BHe⁶⁺ at a bond length of 0.5: a moment bootstrap for the energy, and which identities to add

An electron moves around two fixed nuclei on the z axis: A, of charge 5, at z = −0.25, and B, of charge 2, at z = 0.25. The boron nucleus is A, not B. The electron's distances are a from A and b from B. E is the ground-state energy. In atomic units, without the constant Coulomb energy between A and B,
  H = −∇²/2 + V, with V = −5/a − 2/b.
A large variational calculation gives E ≈ −16.6164 (computed), and the continuum starts at 0. The task is to prove a lower bound without a basis set.

The configurations are |a − b| ≤ 0.5 ≤ a + b. Let c = (a² + b² − 0.25)/(2ab), the cosine of the angle between the directions to A and B. The lowest state is unique and has no nodes, so it is a function of a and b. With Δ = ∇²,
  |∇a|² = 1, |∇b|² = 1, ∇a·∇b = c, Δa = 2/a, Δb = 2/b.

Let ψ be the lowest state, ⟨X⟩ the mean of X with weight |ψ|², and g = ∇ ln ψ. For any function f, ⟨f(H − E)⟩ = 0, which after integrating by parts reads
  ⟨f|g|²/2 + f(V − E) − Δf/4⟩ = 0.
For any vector field Y, integrating by parts gives
  ⟨Y·g + div Y/2⟩ = 0,
where div(h∇v) = ∇h·∇v + hΔv. Here Y and ∇f must stay bounded near the charges, have no jumps, and grow at most like a power, so that no boundary term is left. The bootstrap keeps a few of these identities, forgets that they come from a wave function, and allows any probability distribution of the configuration and of g that satisfies them. The bound is the lowest energy of any allowed distribution. An identity that this distribution already satisfies can't improve it alone. One that it violates may not either, if other distributions tie with it. To prove a bound, add the identities with multipliers, so that f and Y become sums. Completing the square in g gives
  ⟨f(V − E) − Δf/4 + div Y/2 − |Y|²/(2f)⟩ ≤ 0, provided that f ≥ 0.
So if the function in these brackets is nowhere negative with E₀ in place of E, then (E − E₀)⟨f⟩ ≥ 0, and E ≥ E₀. “Proved” means that this was verified rigorously for all configurations by Bernstein subdivision. Proved bounds are rounded down, and the gaps and their percentages come from the bounds and E as printed. Limits are for ε → 0⁺, and a vanishing probability can still add to a mean that is large there. The distributions are rounded, so they meet even the kept identities only to within about 3% of their terms.

Each round scans a list of 18 simple identities for single additions, taking each f with its matching Y. It also looks for groups, by adding all the identities up to some degree and, if they gain, dropping the least useful in turn. It sets aside additions that gain too little, are numerically doubtful, or would bring more than 6 new identities or 17 in all. Of the rest it keeps the one with the largest estimate of ln(old gap/new gap)/(n + 1), even if another has a better bound. Here n is the number of identities added, and the gap is to the computed E. Any other additions shown are picked afterwards, and only if their bounds are worse and don't nearly tie. The tests on the distributions also come afterwards, and play no part in the choice.

Start with (1), (2) and (3):
  (1) f = 1: ⟨|g|²⟩/2 − 5⟨1/a⟩ − 2⟨1/b⟩ − E = 0.
  (2) Y = ∇a: ⟨∇a·g⟩ + ⟨1/a⟩ = 0.
  (3) Y = ∇b: ⟨∇b·g⟩ + ⟨1/b⟩ = 0.
With f = 1 and Y = 5∇a + 2∇b, E ≥ −24.5 is proved, which leaves a gap of 7.9 to the computed E.
The allowed distribution with the lowest energy is about this one (computed), which no wave function has:
  probability 1 at a = 0.5, b = 1 (on the axis, on the side of A), with g = −5∇a − 2∇b
  probability 6ε at a = 0.5 + ε, b = ε (at B), with g = −5∇a − 2∇b
  probability 5ε at a = ε, b = 0.5 + ε (at A), with g = −5∇a − 2∇b

Round 1. Some of the candidate identities, tested on this distribution with E = −24.5:
  (4) f = b: ⟨b|g|²⟩/2 − ⟨1/b⟩/2 − 2 − 5⟨b/a⟩ − E⟨b⟩ = 0.
    Here the left side is 24.5 − 3.5 − 2.0 − 22.5 + 24.5 ≈ 21.0.
  (5) Y = b∇a: ⟨b∇a·g⟩ + ⟨b/a⟩ + ⟨c⟩/2 = 0.
    Here the left side is −7.00 + 4.50 + 0.50 ≈ −2.00.
  (6) Y = a∇a: ⟨a∇a·g⟩ + 3/2 = 0.
    Here the left side is −3.50 + 1.50 ≈ −2.00.
  (7) f = b²: ⟨b²|g|²⟩/2 − 3/2 − 5⟨b²/a⟩ − 2⟨b⟩ − E⟨b²⟩ = 0.
    Here the left side is 24.5 − 1.5 − 16.3 − 2.0 + 24.5 ≈ 29.2.
  (8) Y = b²∇a: ⟨b²∇a·g⟩ + ⟨b²/a⟩ + ⟨bc⟩ = 0.
    Here the left side is −7.00 + 3.25 + 1.00 ≈ −2.75.
  (9) Y = b²∇b: ⟨b²∇b·g⟩ + 2⟨b⟩ = 0.
    Here the left side is −7.00 + 2.00 ≈ −5.00.
  (10) Y = b∇b: ⟨b∇b·g⟩ + 3/2 = 0.
    Here the left side is −7.00 + 1.50 ≈ −5.50.
  (11) f = a: ⟨a|g|²⟩/2 − ⟨1/a⟩/2 − 5 − 2⟨a/b⟩ − E⟨a⟩ = 0.
    Here the left side is 12.3 − 3.5 − 5.0 − 7.0 + 12.3 ≈ 9.1.
  (12) Y = a∇b: ⟨a∇b·g⟩ + ⟨a/b⟩ + ⟨c⟩/2 = 0.
    Here the left side is −3.50 + 3.50 + 0.50 ≈ 0.50.
Adding identities to those kept so far would give (computed):
  (7), (8) and (9): E ≥ −19.1
  (4), (5), (6) and (10): E ≥ −17.0
  (6), (11) and (12): E ≥ −18.4
Keep (4), (5), (6) and (10). Leaving one of them out would give, for example (computed):
  (4), (5) and (6) alone: E ≥ −17.8
  (4), (5) and (10) alone: E ≥ −17.9
With f = 1 + 2.591b and Y = (2.51 − a + 18b)∇a + (3.55 − 1.9b)∇b, E ≥ −17 is proved, which leaves a gap of 0.38.
The allowed distribution with the lowest energy is about this one (computed), which no wave function has:
  probability 0.79 at a = 0.244, b = 0.556 (on the side of A), with g = −5.03∇a − ∇b
  probability 0.12 at a = 0.553, b = 0.135 (on the side of B), with g = −3.25∇a − 2.44∇b
  probability 0.064 at a = 0.04, b = 0.46 (between A and B, on the side of A), with g = −4.9∇a − 1.2∇b
  probability 0.026 at a = 0.42, b = 0.08 (between A and B, on the side of B), with g = −2.92∇a − 2.81∇b
  probability 0.023ε at a = 1/ε, b = 1/ε + 0.5 (far away, on the axis, on the side of A), with g = −6.56∇a + 0.73∇b

Round 2. Some of the candidate identities, tested on this distribution with E = −17:
  (13) f = ab: ⟨ab|g|²⟩/2 − ⟨a/b⟩/2 − ⟨b/a⟩/2 − 2⟨a⟩ − 5⟨b⟩ − ⟨c⟩/2 − E⟨ab⟩ = 0.
    Here the left side tends to +∞.
  (14) Y = ab∇a: ⟨ab∇a·g⟩ + 3⟨b⟩/2 + ⟨ac⟩/2 = 0.
    Here the left side tends to −∞.
  (15) Y = ab∇b: ⟨ab∇b·g⟩ + 3⟨a⟩/2 + ⟨bc⟩/2 = 0.
    Here the left side tends to −∞.
  (7) as above.
    Here the left side tends to +∞.
  (9) as above.
    Here the left side tends to −∞.
  (11) as above.
    Here the left side is 4.18 − 2.56 − 5.00 − 1.96 + 5.03 ≈ −0.31.
  (12) as above.
    Here the left side is −1.01 + 0.98 + 0.16 ≈ 0.13.
  (8) as above.
    Here the left side tends to −∞.
Adding identities to those kept so far would give (computed):
  (13), (14) and (15): no gain (meaning under about 1% of what is left to gain)
  (11) and (12): E ≥ −16.95
  (7), (8) and (9): E ≥ −16.85
  (12): E ≥ −16.98
Keep (7), (8) and (9). Leaving one of them out would give, for example (computed):
  (7) and (9) alone: E ≥ −16.88
  (7) and (8) alone: no gain
With f = 1 + 1.34b + 0.2b² and Y = (2.377 − 0.56a + 14b − 3b²)∇a + (2.82 − 3.44b + 2.2b²)∇b, E ≥ −16.86 is proved, which leaves a gap of 0.24.
The allowed distribution with the lowest energy is about this one (computed), which no wave function has:
  probability 0.398 at a = 0.302, b = 0.537 (on the side of A), with g = −4.99∇a − 0.9∇b
  probability 0.25 at a = 0.244, b = 0.744 (on the axis, on the side of A), with g = −5.22∇a − 0.7∇b
  probability 0.22 at a = 0.0865, b = 0.4135 (between A and B, on the side of A), with g = −4.79∇a − 1.1∇b
  probability 0.12 at a = 0.67, b = 0.17 (on the axis, on the side of B), with g = −3.48∇a − 1.86∇b
  probability 0.012 at a = 0.42, b = 0.08 (between A and B, on the side of B), with g = −2.93∇a − 2.31∇b

Round 3. Some of the candidate identities, tested on this distribution with E = −16.86:
  (12) as above.
    Here the left side is −1.06 + 0.89 + 0.15 ≈ −0.02.
  (11) as above.
    Here the left side is 4.11 − 2.55 − 5.00 − 1.78 + 4.82 ≈ −0.40.
Adding identities to those kept so far would give (computed):
  (12): no gain
  (11): E ≥ −16.746
Keep (11). With f = 1 − 0.6a + 0.47b + 0.07b² and Y = (3.163 − 3.4a + 6.6b − 2b²)∇a + (1.743 − 2.56b + 1.6b²)∇b, E ≥ −16.75 is proved, which leaves a gap of 0.13.
The allowed distribution with the lowest energy is about this one (computed), which no wave function has:
  probability 0.622 at a = 0.32, b = 0.486 (on the side of A), with g = −4.57∇a − 0.83∇b
  probability 0.21 at a = 0.32, b = 0.82 (on the axis, on the side of A), with g = −4.95∇a − 0.58∇b
  probability 0.1 at a = 0.491, b = 0.136 (on the side of B), with g = −3.05∇a − 1.85∇b
  probability 0.068 at a = 0.035, b = 0.465 (between A and B, on the side of A), with g = −4.68∇a − 0.74∇b

Round 4. Some of the candidate identities, tested on this distribution with E = −16.75:
  (12) as above.
    Here the left side is −0.888 + 0.858 + 0.163 ≈ 0.133.
  (13) as above.
    Here the left side is 2.04 − 0.43 − 1.21 − 0.64 − 2.60 − 0.16 + 2.67 ≈ −0.33.
  (14) as above.
    Here the left side is −0.795 + 0.780 + 0.063 ≈ 0.048.
  (15) as above.
    Here the left side is −0.520 + 0.477 + 0.114 ≈ 0.071.
  (16) Y = a²∇a: ⟨a²∇a·g⟩ + 2⟨a⟩ = 0.
    Here the left side is −0.502 + 0.635 ≈ 0.133.
  (17) Y = a²∇b: ⟨a²∇b·g⟩ + ⟨a²/b⟩ + ⟨ac⟩ = 0.
    Here the left side is −0.304 + 0.335 + 0.125 ≈ 0.156.
Adding identities to those kept so far would give (computed):
  (12), (13), (14), (15), (16) and (17): E ≥ −16.661
  (16): E ≥ −16.740
  (12): E ≥ −16.736
  (13), (14) and (15): E ≥ −16.735
  (14): E ≥ −16.736
Keep (12), (13), (14), (15), (16) and (17). Leaving one of them out would give, for example (computed):
  (12), (13), (14), (15) and (16) alone: E ≥ −16.671
  (12), (13), (14), (15) and (17) alone: E ≥ −16.679
With f = 1 − 0.34a + 0.429b + 0.63ab − 0.49b² and Y = (4.1026 − 2.95a + 4.7b − 1.1a² + 5ab − 4b²)∇a + (1.0466 + 1.9a − 1.86b + 0.6a² − 1.3ab + 0.8b²)∇b, E ≥ −16.663 is proved, which leaves a gap of 0.047.

With 17 identities, the gap is 0.59% of the first one, and 0.28% of the binding energy.